Quantum free energy of a crystal with the zincblende structure at T = 1/2

An infinite crystal has lattice vectors (0, 2, 2), (2, 0, 2) and (2, 2, 0), with A of mass 3 at (0, 0, 0) and B of mass 1 at (1, 1, 1). Each pair along a unit vector n has energy ½κ(n·(u − u′))² in its displacements, with κ = 4 at distance √3 and κ = 1 at distance 2√2. With ħ and Boltzmann's constant 1, bound W, the excess of the quantum over the classical free energy per mode.

Bounds are rounded outwards (lower ones down, upper ones up), and the gaps between them come from the printed numbers.

W is the mean of g = T ln(sinh y/y), y = √x, over the eigenvalues x = ω² of D, the matrix of force constants with each row divided by the mass of its site. As a sum of T ln(1 + x/ν²) over Matsubara frequencies ν, g(x) has derivatives of alternating sign. Since (a − b)² ≤ 2a² + 2b² for each spring, x is at most twice the highest ω² of one atom with the rest clamped, so x ≤ 56/3.

Site A has four springs of 4 to mass 1 and twelve springs of 1 to mass 3, so its own block of D has eigenvalues 28/9, 28/9, 28/9 and it adds to tr D² 3×(28/9)² + 4×16/3 + 12×1/9 = 1396/27.
Site B has four springs of 4 to mass 3 and twelve springs of 1 to mass 1, so its own block of D has eigenvalues 28/3, 28/3, 28/3 and it adds to tr D² 3×(28/3)² + 4×16/3 + 12×1 = 884/3.

For k = 0, 1, …, the moments mₖ = ⟨xᵏ⟩ begin 1, 56/9, 4676/81, 440276/729, 43402055/6561, then about 74394.9. The means of (56/3 − x)xᵏ begin 112/9, 4732/81, 345292/729, 30564313/6561, then about 49088.1. These means, and the rules and series below, use the unrounded moments.

A Gauss, Radau or Lobatto rule replaces the spectrum by a few weighted nodes with the same moments up to order K, fixing none, one or both ends of x's range as nodes. The others are the roots of a polynomial that is orthogonal under the weight which vanishes at those ends. The rule integrates a Hermite interpolant of g, whose remainder has one sign, so rules with a node at 0 give lower bounds and the others upper bounds.
K = 1: Lobatto gives (2/3) g(0) + (1/3) g(56/3), so W ≥ 0.360.
   Gauss gives g(56/9), so W ≤ 0.441.
K = 2: Radau gives (55/167) g(0) + (112/167) g(167/18), so W ≥ 0.4147.
   Radau gives (448/503) g(169/36) + (55/503) g(56/3) ≈ 0.3060 + 0.1183, so W ≤ 0.4243.
K = 3: Lobatto gives 0.2807 g(0) + 0.68240 g(8.1077) + 0.036937 g(56/3) ≈ 0 + 0.37685 + 0.03996, so W ≥ 0.4168.
   Gauss, from the roots of 189x² − 2433x + 4228, gives 0.5245 g(2.071) + 0.47546 g(10.802) ≈ 0.0850 + 0.3334, so W ≤ 0.4184.
K = 4: Radau, from the roots of x² − 14.80369x + 40.28270, gives 0.146447 g(0) + 0.439333 g(3.59335) + 0.414220 g(11.2103) ≈ 0 + 0.11864 + 0.29935, so W ≥ 0.41799.
   Radau, from the roots of x² − 12.211197x + 19.263499, gives 0.4933491 g(1.861210) + 0.4994166 g(10.34999) + 0.007234341 g(56/3) ≈ 0.07226 + 0.33808 + 0.00783, so W ≤ 0.41817.

Gaps are relative to the last row's midpoint, W ≈ 0.418.
K | W ≥ | W ≤ | gap/W
5 | 0.418054 | 0.418092 | 0.0091%
6 | 0.4180804 | 0.4180863 | 0.0014%
7 | 0.4180815 | 0.4180827 | 0.00029%
8 | 0.41808234 | 0.41808249 | 3.6×10⁻⁵%
These rules and 12 exact moments took 0.8 s. The Wigner–Kirkwood series begins with about 0.51852 − 0.16036 + 0.10652 − 0.087502 ≈ 0.3772. At K = 8, knowing only x ≤ 112/3 gives W ≤ 0.41808254, and having no ceiling W ≤ 0.41808262, which multiply the gap by 1.3 and 1.9.

The derivatives of √x alternate too, so the K = 8 rules put the zero-point energy per mode at 1.1432 ≤ ⟨ω⟩/2 ≤ 1.1495.